H₄³⁺ as a tall trigonal pyramid: a lower bound from the local energy of a combination of Slater functions

An electron moves around these fixed nuclei, with positions (x, y, z) in bohr:
  1: charge 1 at (0, 0, 2.1)
  2: charge 1 at (1.29, 0, −0.7)
  3: charge 1 at (−0.65, 1.12, −0.7)
  4: charge 1 at (−0.65, −1.12, −0.7)
E is the ground-state energy. In atomic units, without the constant repulsion between the nuclei, H = −∇²/2 + V, where V is the sum over the nuclei of −(charge)/(distance from the nucleus). Write Δ for ∇².
A variational calculation with many Gaussians gives E ≈ −1.9587 (computed). The task is to prove a lower bound without a basis set.

Terms that are alike share a coefficient, and are written as sums:
  Σ is over all the nuclei
  Σ_A is over nucleus 1
  Σ_B is over nuclei 2, 3 and 4
  Σ_K is over the pairs (2, 3), (2, 4) and (3, 4), 2.2 apart
  Σ_L is over the pairs (1, 2), (1, 3) and (1, 4), 3.1 apart
  Σ_T is over the triple (2, 3, 4)
  Σ_U is over the triples (1, 2, 3), (1, 2, 4) and (1, 3, 4)
Inside a sum, a, b and d are the electron's distances from the first, second and third nucleus. So |∇a| = 1 and Δa = 2/a, and c = ∇a·∇b is the cosine of the angle between the directions to the two nuclei. Also r² = x² + y² + z².

For a positive function P, which may have cusps but no kink across a surface, the local energy of φ = P is
  W = Hφ/φ = V − ΔP/(2P).
For any state ψ, integration by parts gives ⟨ψ|H − W|ψ⟩ = ∫|∇ψ − ψ∇φ/φ|²/2 ≥ 0, so E ≥ inf W (Barta's inequality). If P is a linear combination of fixed functions, W ≥ a given bound is one linear constraint on the coefficients for each point, so the best bound comes from linear programs, and needs no integrals. Only a few constraints are active. Adding a multiple of f to P changes W at the rate ((V − W)f − Δf/2)/P. The sum of these rates, weighted by the active constraints' Lagrange multipliers, is the rate at which the best bound starts to change, so it gives the coefficient's sign. The exception is an f that outgrows P far away, as a negative coefficient would then make P negative. Limits are for ε → 0⁺. Where W diverges, the constraint is that its leading coefficient is not negative, and the rates are those of that coefficient. The rates use the printed coefficients. Multipliers and optimized values are only computed. The multipliers add up to 1, apart from those where W diverges, and negligible ones are left out. “Proved” means that P > 0 and W ≥ the bound were verified for all configurations by interval arithmetic on boxes, with 1/r as a coordinate far away, and with each pole bounded through its coefficient. Proved bounds are rounded down, and the gaps and their percentages come from the bounds and E as printed.

Far away, W tends to −k²/2 if P falls off as exp(−kr), so the bound can only approach E if k ≤ √(−2E) ≈ 1.98. Start with equal orbitals on all the nuclei, P = Σ(exp(−1.7a)). At a nucleus, W has a pole with coefficient 1.7/P minus the charge. For one nucleus of each kind:
  nucleus 1: P ≈ 1.016, coefficient 0.673
  nucleus 2: P ≈ 1.050, coefficient 0.619
No pole is negative, and E ≥ −2.86 is proved, which leaves a gap of 0.90 to the computed E. W is lowest at (0, 0, −0.3), 1.4 from nuclei 2, 3 and 4, which is constraint (1).

Each new term comes from a scan of simple ones, with exponents and constants sized from the variational calculation. Every candidate in turn is added, with all the coefficients roughly optimized, and is set aside if that fails or makes them very large. One of the rest is picked by how close its bound comes to the computed E, with a penalty for a long formula. The other candidates shown are sampled afterwards, favouring those that gain, but leaving out any that beat it or nearly tie. Pairs of the candidates shown are tried too, though some may be skipped. A pair is kept only if it looks clearly better than those tried that include the term picked and have no tiny coefficient. The search also tries dropping a term that it added earlier. These tries are reported only when they are adopted.

Round 1. About 80 candidates are tried for a term βf, including these:
  f = Σ_T((a + b + d) exp(−0.57a − 0.57b − 0.57d)).
  f = Σ_U(exp(−0.57a − 0.57b − 0.57d)).
  f = Σ_K(exp(−0.85a − 0.85b)), Δf = Σ_K((−1.7/a − 1.7/b + 1.445(1 + c)) exp(−0.85a − 0.85b)).
  f = Σ_K((a² − b²) exp(−3a) + (b² − a²) exp(−3b)), Δf = Σ_K((−18a + 6b²/a + 9a² − 9b² + 12bc) exp(−3a) + (6a²/b − 18b − 9a² + 12ac + 9b²) exp(−3b)).
With all the coefficients optimized again:
  f | rate at (1) | best β | bound
  Σ_T((a + b + d) exp(−0.57a − 0.57b − 0.57d)) | 1.2 | 2.2 | −2.29
  Σ_U(exp(−0.57a − 0.57b − 0.57d)) | 0.58 | 9.8 | −2.26
  Σ_K(exp(−0.85a − 0.85b)) | 0.96 | 2.8 | −2.52
  Σ_K((a² − b²) exp(−3a) + (b² − a²) exp(−3b)) | 3.6 | 0.032 | −2.76
Keep Σ_U(exp(−0.57a − 0.57b − 0.57d)), so that P = Σ(exp(−1.7a)) + β Σ_U(exp(−0.57a − 0.57b − 0.57d)).
With β = 10, E ≥ −2.26 is proved, which leaves a gap of 0.30.
At the optimum, the active constraint is:
  (1) (−0.4, 0.6, −1.3), 0.83 from nucleus 3: multiplier 1

Round 2. About 80 candidates are tried for a term γf, including these:
  f = Σ_B(a exp(−1.7a)), Δf = Σ_B((2/a − 6.8 + 2.89a) exp(−1.7a)). It outgrows P far away, so γ ≥ 0.
  f = Σ_K(exp(−0.85a − 0.85b)).
  f = Σ_B(exp(−1.7a)/(3 + a)), Δf = Σ_B((−3.4/(a(3 + a)) + 2.89/(3 + a) − 2/(a(3 + a)²) + 3.4/(3 + a)² + 2/(3 + a)³) exp(−1.7a)).
  f = Σ_L((b² − a²) exp(−3b)), Δf = Σ_L((6a²/b − 18b − 9a² + 12ac + 9b²) exp(−3b)).
With all the coefficients optimized again:
  f | rate at (1) | best γ | bound
  Σ_B(a exp(−1.7a)) | 0.14 | 0.14 | −2.245
  Σ_K(exp(−0.85a − 0.85b)) | 0.11 | 2.6 | −2.046
  Σ_B(exp(−1.7a)/(3 + a)) | −0.012 | −0.66 | −2.250
  Σ_L((b² − a²) exp(−3b)) | 0.72 | 0.0071 | −2.254
Keep Σ_K(exp(−0.85a − 0.85b)), so that P = Σ(exp(−1.7a)) + β Σ_U(exp(−0.57a − 0.57b − 0.57d)) + γ Σ_K(exp(−0.85a − 0.85b)).
With γ = 2.6 and β = 3.5, E ≥ −2.047 is proved, which leaves a gap of 0.088.
At the optimum, the active constraints are:
  (1) (1.7, 0, 0), 0.81 from nucleus 2: multiplier 0.64
  (2) (0, 0, −1.7), 1.6 from nuclei 2, 3 and 4: multiplier 0.36

Round 3. So far k = 1.7. Try other values in P = Σ(exp(−ka)) + β Σ_U(exp(−ka/3 − kb/3 − kd/3)) + γ Σ_K(exp(−0.5ka − 0.5kb)), with k/3 rounded up to two digits, optimizing the coefficients for each:
  k = 1.4: −2.172
  k = 1.5: −2.076
  k = 1.7: −2.046
  k = 1.8: −2.108
  k = 1.9: −2.212
So k stays at 1.7.

Round 4. About 80 candidates are tried for a term δf, including these:
  f = Σ_L(exp(−1.7a − 0.85b)), Δf = Σ_L((−3.4/a − 1.7/b + 0.7225(5 + 4c)) exp(−1.7a − 0.85b)).
  f = Σ_K(exp(−1.7a − 0.85b) + exp(−0.85a − 1.7b)), Δf = Σ_K((−3.4/a − 1.7/b + 0.7225(5 + 4c)) exp(−1.7a − 0.85b) + (−1.7/a − 3.4/b + 0.7225(5 + 4c)) exp(−0.85a − 1.7b)).
  f = Σ_K(exp(−1.5a − 1.5b)), Δf = Σ_K((−3/a − 3/b + 4.5 + 4.5c) exp(−1.5a − 1.5b)).
One more from the sample is left out, because its weighted sum of rates is unreliable.
With all the coefficients optimized again:
  f | rates at (1), (2) | weighted sum | best δ | bound
  Σ_L(exp(−1.7a − 0.85b)) | −0.0037, −0.0024 | −0.0032 | −0.89 | −2.043
  Σ_K(exp(−1.7a − 0.85b) + exp(−0.85a − 1.7b)) | −0.064, −0.042 | −0.056 | −0.74 | −2.010
  Σ_K(exp(−1.5a − 1.5b)) | −0.022, −0.016 | −0.020 | −2.4 | −2.015
Keep Σ_K(exp(−1.7a − 0.85b) + exp(−0.85a − 1.7b)), so that P = Σ(exp(−1.7a)) + β Σ_U(exp(−0.57a − 0.57b − 0.57d)) + γ Σ_K(exp(−0.85a − 0.85b)) + δ Σ_K(exp(−1.7a − 0.85b) + exp(−0.85a − 1.7b)).
With δ = −0.75, γ = 3 and β = 3, E ≥ −2.012 is proved, which leaves a gap of 0.053.
At the optimum, the active constraints are:
  (1) (1.5, 0, 0.1), 0.83 from nucleus 2: multiplier 0.68
  (2) (0.75, 0, −0.88), 0.57 from nucleus 2: multiplier 0.28
  (3) (0, 0, −1), 1.3 from nuclei 2, 3 and 4: multiplier 0.04

Round 5. About 80 candidates are tried for a term ηf, including these:
  f = Σ_A(a³ exp(−1.7a)), Δf = Σ_A((12a − 13.6a² + 2.89a³) exp(−1.7a)). It outgrows P far away, so η ≥ 0.
  f = Σ_L((b − a) exp(−1.7b)), Δf = Σ_L((−2/a + 2/b − 3.4(b − a)/b + 3.4(c − 1) + 2.89(b − a)) exp(−1.7b)).
  f = Σ_L((b² − a²) exp(−3b)).
  f = Σ_L((b² − a²) exp(−6b)), Δf = Σ_L((12a²/b − 36b − 36a² + 24ac + 36b²) exp(−6b)).
  f = Σ_L(exp(−0.34a − 1.36b)), Δf = Σ_L((−0.68/a − 2.72/b + 0.1156(17 + 8c)) exp(−0.34a − 1.36b)).
With all the coefficients optimized again:
  f | rates at (1), (2), (3) | weighted sum | best η | bound
  Σ_A(a³ exp(−1.7a)) | −0.017, −0.10, −0.048 | −0.041 | no gain (meaning under about 1% of what is left to gain)
  Σ_L((b − a) exp(−1.7b)) | 0.48, 0.0032, 0.48 | 0.35 | 0.032 | −2.002
  Σ_L((b² − a²) exp(−3b)) | 2.1, 0.84, 1.0 | 1.7 | 0.0068 | −2.003
  Σ_L((b² − a²) exp(−6b)) | 0.74, 1.7, 0.085 | 0.98 | 0.0028 | −2.008
  Σ_L(exp(−0.34a − 1.36b)) | 0.089, −0.024, −0.063 | 0.051 | 0.36 | −1.998
Keep Σ_L(exp(−0.34a − 1.36b)), so that P = Σ(exp(−1.7a)) + β Σ_U(exp(−0.57a − 0.57b − 0.57d)) + γ Σ_K(exp(−0.85a − 0.85b)) + δ Σ_K(exp(−1.7a − 0.85b) + exp(−0.85a − 1.7b)) + η Σ_L(exp(−0.34a − 1.36b)).
With η = 0.4, δ = −0.72, γ = 3.6 and β = 3.06, E ≥ −1.999 is proved, which leaves a gap of 0.040.
At the optimum, the active constraints are:
  (1) (1.04, 0, −1.24), 0.60 from nucleus 2: multiplier 0.46
  (2) (1.1, 0, 1.4), 1.3 from nucleus 1: multiplier 0.24
  (3) (1.6, 0, 0.1), 0.86 from nucleus 2: multiplier 0.19
  (4) (0, 0, −1.1), 1.4 from nuclei 2, 3 and 4: multiplier 0.11

Round 6. About 80 candidates are tried for a term ζf, including these:
  f = Σ_A(exp(−1.7a)/(3 + a)), Δf = Σ_A((−3.4/(a(3 + a)) + 2.89/(3 + a) − 2/(a(3 + a)²) + 3.4/(3 + a)² + 2/(3 + a)³) exp(−1.7a)).
  f = Σ_B(exp(−1.7a)/(3 + a)).
  f = Σ_B(exp(−1.7a)/(1 + a)), Δf = Σ_B((−3.4/(a(1 + a)) + 2.89/(1 + a) − 2/(a(1 + a)²) + 3.4/(1 + a)² + 2/(1 + a)³) exp(−1.7a)).
  f = Σ_B(a exp(−3a)), Δf = Σ_B((2/a − 12 + 9a) exp(−3a)).
  f = Σ_B(a³ exp(−1.7a)), Δf = Σ_B((12a − 13.6a² + 2.89a³) exp(−1.7a)). It outgrows P far away, so ζ ≥ 0.
With all the coefficients optimized again:
  f | rates at (1), (2), (3), (4) | weighted sum | best ζ | bound
  Σ_A(exp(−1.7a)/(3 + a)) | −0.00060, −0.017, −0.0034, −0.00073 | −0.0051 | −1.5 | −1.991
  Σ_B(exp(−1.7a)/(3 + a)) | 0.015, −0.014, −0.0051, −0.042 | −0.0020 | −0.36 | −1.997
  Σ_B(exp(−1.7a)/(1 + a)) | −0.013, −0.027, −0.059, −0.10 | −0.035 | −0.096 | −1.995
  Σ_B(a exp(−3a)) | 0.11, −0.018, 0.052, −0.049 | 0.051 | 0.091 | −1.993
  Σ_B(a³ exp(−1.7a)) | −0.60, 0.43, −0.34, −0.10 | −0.25 | no gain
Keep Σ_A(exp(−1.7a)/(3 + a)), so that P = Σ(exp(−1.7a)) + β Σ_U(exp(−0.57a − 0.57b − 0.57d)) + γ Σ_K(exp(−0.85a − 0.85b)) + δ Σ_K(exp(−1.7a − 0.85b) + exp(−0.85a − 1.7b)) + η Σ_L(exp(−0.34a − 1.36b)) + ζ Σ_A(exp(−1.7a)/(3 + a)).
With ζ = −1.48, η = 0.4, δ = −0.85, γ = 3.72 and β = 2.7, E ≥ −1.992 is proved, which leaves a gap of 0.033.

So far, P = Σ(exp(−1.7a)) + 2.7 Σ_U(exp(−0.57a − 0.57b − 0.57d)) + 3.72 Σ_K(exp(−0.85a − 0.85b)) − 0.85 Σ_K(exp(−1.7a − 0.85b) + exp(−0.85a − 1.7b)) + 0.4 Σ_L(exp(−0.34a − 1.36b)) − 1.48 Σ_A(exp(−1.7a)/(3 + a))
gives E ≥ −1.992. The gap is 1.7% of the binding energy, −E.

The search went further. Those steps are left out, as each gained little or was not proved, but they did lead to a better bound. The best one proved is E ≥ −1.988, which leaves a gap of 0.029, and comes from
  P = Σ(exp(−1.7a)) + 2.71 Σ_U(exp(−0.57a − 0.57b − 0.57d)) + 3.6 Σ_K(exp(−0.85a − 0.85b)) − 0.76 Σ_K(exp(−1.7a − 0.85b) + exp(−0.85a − 1.7b)) + 0.38 Σ_L(exp(−0.34a − 1.36b)) − 1.49 Σ_A(exp(−1.7a)/(3 + a)) − 0.07 Σ_B(exp(−3a)).